Enclosing the natural occupation numbers of triplet HNP⁻

HNP⁻ lies in the yz plane, with z pointing from N to P and H on the +y side. It has N–H = 1.03 Å, N–P = 1.66 Å and ∠HNP = 114°. Ĥ is the Coulomb Hamiltonian of 12 electrons (12 more are frozen) in 9 orbitals: 6a′² 7a′² 8a′² 9a′² 2a″² 10a′¹ 3a″¹ of Hartree–Fock (ROHF) in aug-cc-pVDZ, and the 2 virtual combinations closest to the STO-3G space. Its rounded integrals define a finite-basis problem, not the continuum one. Energies are in mEh, with totals counted from E(ROHF) = −395.726 Eh. The spin-averaged Fock levels are 6a′ −864 (65% on N), 7a′ −483 (52% on P), 8a′ −296 (47% on N), 9a′ −193 (64% on N), 2a″ −180 (69% on N), 10a′ 99 (90% on P), 3a″ 131, 11a′ 715 (56% on P) and 12a′ 865 (48% on H). Percentages are uncertified weights of orbitals on atoms and, below, of vectors in excitations i → a of the ROHF determinant (only the largest are listed).

ψ is the lowest of 1722 ³A″ states (in Cs), and n₁ ≥ … ≥ n₉ are the eigenvalues of its spin-summed one-electron density matrix. Given sharp floors L under its energy and β under the next level, bound them from the energies E and occupations of trial states φ: configuration interaction truncated by excitation rank. Bounds are rounded outwards. Widths are taken from the printed bounds; other table entries, intermediate steps and diagnostics use unrounded values.

As an exception, sums of occupations come from their rounded bounds. The margin (±) from Weyl's inequality is rounded up.

The second ³A″ level (73% 9a′ → 10a′), rounded down, is β = 91. A verified Cholesky factorization of Ĥ − β plus a rank-one term proves that only ψ lies below it (this step needs the whole matrix, and is not timed below). A converged Temple bound gives L ≈ −56.0101. By Eckart, the angle between φ and ψ has sin²θ ≤ (E − L)/(β − L). Half of any orbital's occupation is a probability, sin²α, and no measurement separates two states by more than their angle, so α moves by at most θ. By min–max this holds for each n_k.

CISDT lies 1.2349 above L, so θ ≤ arcsin √(1.2349/147.010) ≈ 0.09179. Its n₈ = 0.0292 has α = 0.1210, so ψ's lies between 2 sin²(0.1210 − θ) and 2 sin²(0.1210 + θ), in [0.001, 0.090]. Its n₅ = 1.9726 has α = 1.4535, so ψ's lies between 2 sin²(1.4535 − θ) and 2 sin²(1.4535 + θ), in [1.913, 1.999]. Weyl's inequality with the trace distance gives only n₈ = 0.0292 ± 0.184, which does not even prove it positive. The last column divides by the uncertified true n₈ = 0.0309.
φ | dimension | ms to find φ | E − L | θ ≤ | true θ (uncertified) | n₅ of φ | of ψ | n₈ of φ | of ψ | width/n₈
ROHF | 1 | <0.1 | 56.0 | 0.666 | 0.22 | 2 | [1.237, 2] | 0 | [0, 0.763] | 25
CIS | 32 | 0.9 | 55.2 | 0.660 | 0.21 | 1.9993 | [1.212, 2] | 0.0008 | [0, 0.790] | 26
CISD | 250 | 8 | 2.08 | 0.120 | 0.034 | 1.9737 | [1.892, 2] | 0.0278 | [0, 0.111] | 3.6
CISDT | 824 | 170 | 1.23 | 0.0918 | 0.023 | 1.9726 | [1.913, 1.999] | 0.0292 | [0.001, 0.090] | 2.9
CISDTQ | 1449 | 1900 | 0.0283 | 0.0139 | 0.0029 | 1.9709 | [1.963, 1.978] | 0.0308 | [0.024, 0.039] | 0.49
CISDTQ5 | 1698 | 2200 | 0.00239 | 0.00404 | 0.00080 | 1.9708 | [1.9688, 1.9728] | 0.0309 | [0.0289, 0.0330] | 0.13

With CISDTQ5's θ ≤ 0.00404:
occupation | φ's natural orbital | in φ | α | in ψ
n₁ | 42% 7a′ | 1.9976 | 1.5362 | [1.9970, 1.9982]
n₂ | 42% 6a′ | 1.9936 | 1.5141 | [1.9926, 1.9945]
n₃ | 100% 2a″ | 1.9829 | 1.4783 | [1.9814, 1.9844]
n₄ | 35% 8a′ | 1.9760 | 1.4610 | [1.9741, 1.9778]
n₅ | 55% 9a′ | 1.9708 | 1.4498 | [1.9688, 1.9728]
n₆ | 100% 3a″ | 1.0162 | 0.7935 | [1.008, 1.025]
n₇ | 100% 10a′ | 1.0087 | 0.7897 | [1, 1.017]
n₈ | 88% 11a′ | 0.0309 | 0.1246 | [0.0289, 0.0330]
n₉ | 88% 12a′ | 0.0233 | 0.1081 | [0.0215, 0.0251]

The weak occupations, from n₈ on, add up to [0.0504, 0.0581], while 12 less the others gives [0.030, 0.079]. Between 0.02 and 1.98, a common rule for choosing active orbitals, lie n₄ to n₉, and provably no others. Lowering L by 0.1 would widen n₈ to [0.019, 0.046], by 1 to [0.003, 0.085] and by 10 to [0, 0.275].

Varying ∠HNP, with new orbitals, CISDTQ5 gives:
∠HNP | E − L | β − L | θ ≤ | n₅ of φ | of ψ | n₈ of φ | of ψ
90° | 0.00141 | 152 | 0.00305 | 1.9708 (9a′) | [1.9693, 1.9723] | 0.0323 (11a′) | [0.0308, 0.0339]
114° | 0.00239 | 147 | 0.00404 | 1.9708 (9a′) | [1.9688, 1.9728] | 0.0309 (11a′) | [0.0289, 0.0330]
120° | 0.00263 | 146 | 0.00425 | 1.9708 (9a′) | [1.9687, 1.9728] | 0.0307 (11a′) | [0.0286, 0.0329]
140° | 0.00329 | 146 | 0.00475 | 1.9705 (9a′) | [1.9681, 1.9728] | 0.0305 (11a′) | [0.0281, 0.0329]
160° | 0.00357 | 145 | 0.00496 | 1.9708 (8a′) | [1.9683, 1.9731] | 0.0297 (11a′) | [0.0273, 0.0322]